Energy bounds for the spin-1 XX chain with bonds from the substitution A → AAB, B → AAA

An infinite chain has spins Sₙ of length 1 (ħ = 1). A bond of type A adds 0.25 (SˣₙSˣₙ₊₁ + SʸₙSʸₙ₊₁) to H, and one of type B adds SˣₙSˣₙ₊₁ + SʸₙSʸₙ₊₁. The letters are those of the infinite word that A → AAB, B → AAA generates. Bound the ground-state energy per site, e.

Bounds are rounded outwards (lower ones down, upper ones up). Gaps come from the printed bounds.

The word begins AABAABAAAAABAABAAAAABAAB. The letter counts transform by [[2, 3], [1, 0]], with leading eigenvalue 3, so A and B have frequencies 3/4 and 1/4. Counting longer words in the substituted ones gives theirs likewise. Share each term equally among the windows of three spins that hold it. H is the sum of the windows' operators, so e is at least the mean of their lowest levels.

bonds | frequency | operator | lowest level
AA | 1/2 | 0.125 (Sˣ₁Sˣ₂ + Sʸ₁Sʸ₂) + 0.125 (Sˣ₂Sˣ₃ + Sʸ₂Sʸ₃) | −√6/8 ≈ −0.3062
AB | 1/4 | 0.125 (Sˣ₁Sˣ₂ + Sʸ₁Sʸ₂) + 0.5 (Sˣ₂Sˣ₃ + Sʸ₂Sʸ₃) | −0.7871
BA | 1/4 | 0.5 (Sˣ₁Sˣ₂ + Sʸ₁Sʸ₂) + 0.125 (Sˣ₂Sˣ₃ + Sʸ₂Sʸ₃) | −0.7871

So e ≥ −0.5467.

On four spins equal shares give −0.5367. Shares may depend on the word, if they still add up along the chain. These optimized and rounded ones do better:

bonds | frequency | operator | lowest level
AAA | 1/4 | 0.04 (Sˣ₁Sˣ₂ + Sʸ₁Sʸ₂) + 0.18 (Sˣ₂Sˣ₃ + Sʸ₂Sʸ₃) + 0.03 (Sˣ₃Sˣ₄ + Sʸ₃Sʸ₄) | −0.3014
AAB | 1/4 | 0.04 (Sˣ₁Sˣ₂ + Sʸ₁Sʸ₂) + 0.04 (Sˣ₂Sˣ₃ + Sʸ₂Sʸ₃) + 0.04 (Sˣ₃Sˣ₄ + Sʸ₃Sʸ₄) | −0.1430
ABA | 1/4 | 0.18 (Sˣ₁Sˣ₂ + Sʸ₁Sʸ₂) + 0.92 (Sˣ₂Sˣ₃ + Sʸ₂Sʸ₃) + 0.19 (Sˣ₃Sˣ₄ + Sʸ₃Sʸ₄) | −1.5523
BAA | 1/4 | 0.04 (Sˣ₁Sˣ₂ + Sʸ₁Sʸ₂) + 0.02 (Sˣ₂Sˣ₃ + Sʸ₂Sʸ₃) + 0.03 (Sˣ₃Sˣ₄ + Sʸ₃Sʸ₄) | −0.1102

So e ≥ −0.5268.

On five spins equal shares give −0.5282. These optimized and rounded ones do better:

bonds | frequency | operator | lowest level
AAAA | 1/6 | 0.02 (Sˣ₁Sˣ₂ + Sʸ₁Sʸ₂) + 0.1 (Sˣ₂Sˣ₃ + Sʸ₂Sʸ₃) + 0.1 (Sˣ₃Sˣ₄ + Sʸ₃Sʸ₄) + 0.03 (Sˣ₄Sˣ₅ + Sʸ₄Sʸ₅) | −0.2891
AAAB | 1/12 | 0.02 (Sˣ₁Sˣ₂ + Sʸ₁Sʸ₂) + 0.1 (Sˣ₂Sˣ₃ + Sʸ₂Sʸ₃) + 0.02 (Sˣ₃Sˣ₄ + Sʸ₃Sʸ₄) + 0.02 (Sˣ₄Sˣ₅ + Sʸ₄Sʸ₅) | −0.1919
AABA | 1/4 | 0.02 (Sˣ₁Sˣ₂ + Sʸ₁Sʸ₂) + 0.12 (Sˣ₂Sˣ₃ + Sʸ₂Sʸ₃) + 0.48 (Sˣ₃Sˣ₄ + Sʸ₃Sʸ₄) + 0.09 (Sˣ₄Sˣ₅ + Sʸ₄Sʸ₅) | −0.8437
ABAA | 1/4 | 0.08 (Sˣ₁Sˣ₂ + Sʸ₁Sʸ₂) + 0.48 (Sˣ₂Sˣ₃ + Sʸ₂Sʸ₃) + 0.12 (Sˣ₃Sˣ₄ + Sʸ₃Sʸ₄) + 0.03 (Sˣ₄Sˣ₅ + Sʸ₄Sʸ₅) | −0.8455
BAAA | 1/12 | 0.02 (Sˣ₁Sˣ₂ + Sʸ₁Sʸ₂) + 0.02 (Sˣ₂Sˣ₃ + Sʸ₂Sʸ₃) + 0.1 (Sˣ₃Sˣ₄ + Sʸ₃Sʸ₄) + 0.03 (Sˣ₄Sˣ₅ + Sʸ₄Sʸ₅) | −0.2022
BAAB | 1/6 | 0.02 (Sˣ₁Sˣ₂ + Sʸ₁Sʸ₂) + 0.02 (Sˣ₂Sˣ₃ + Sʸ₂Sʸ₃) + 0.02 (Sˣ₃Sˣ₄ + Sʸ₃Sʸ₄) + 0.02 (Sˣ₄Sˣ₅ + Sʸ₄Sʸ₅) | −0.0936

So e ≥ −0.5190.

From above, cut the chain into blocks in symmetrized ground states, so that cut bonds average to zero. For example, open blocks have ground energies −0.354 for A, −1.414 for B, −0.894 for AAA, −1.879 for AAB and −1.789 for ABA. Optimized cuts give e ≤ −0.412 for blocks of up to 2 spins, −0.459 for 4, −0.476 for 6, −0.483 for 8 and −0.488 for 10. With up to six, the main blocks are ABAAB (24% of the spins), AAAAB (20%) and BAAAA (15%). After 6 substitutions A and B become blocks of 729 and 729 spins that tile the chain with the frequencies of A and B. On them, matrix-product states of bond dimension 16 have energies of at most −369.25 and −369.25, so the mean energy over the mean length gives e ≤ −0.5065.

In the optimized lower bounds below, each window may pass to the next any operator on their common spins, which can beat the shares printed above. A gap is the distance to −0.5065, as a fraction of |e| ≈ 0.5065.

spins | words | equal shares | gap | optimized | gap | time
3 | 3 | −0.5467 | 7.9% | −0.541 | 6.8% | 0.2 s
4 | 4 | −0.5367 | 6.0% | −0.526 | 3.8% | 0.6 s
5 | 6 | −0.5282 | 4.3% | −0.5165 | 2.0% | 7 s

Hence −0.5165 ≤ e ≤ −0.5065. The lower bound comes from the optimized windows of five spins in this table, by a separate certificate that is not printed.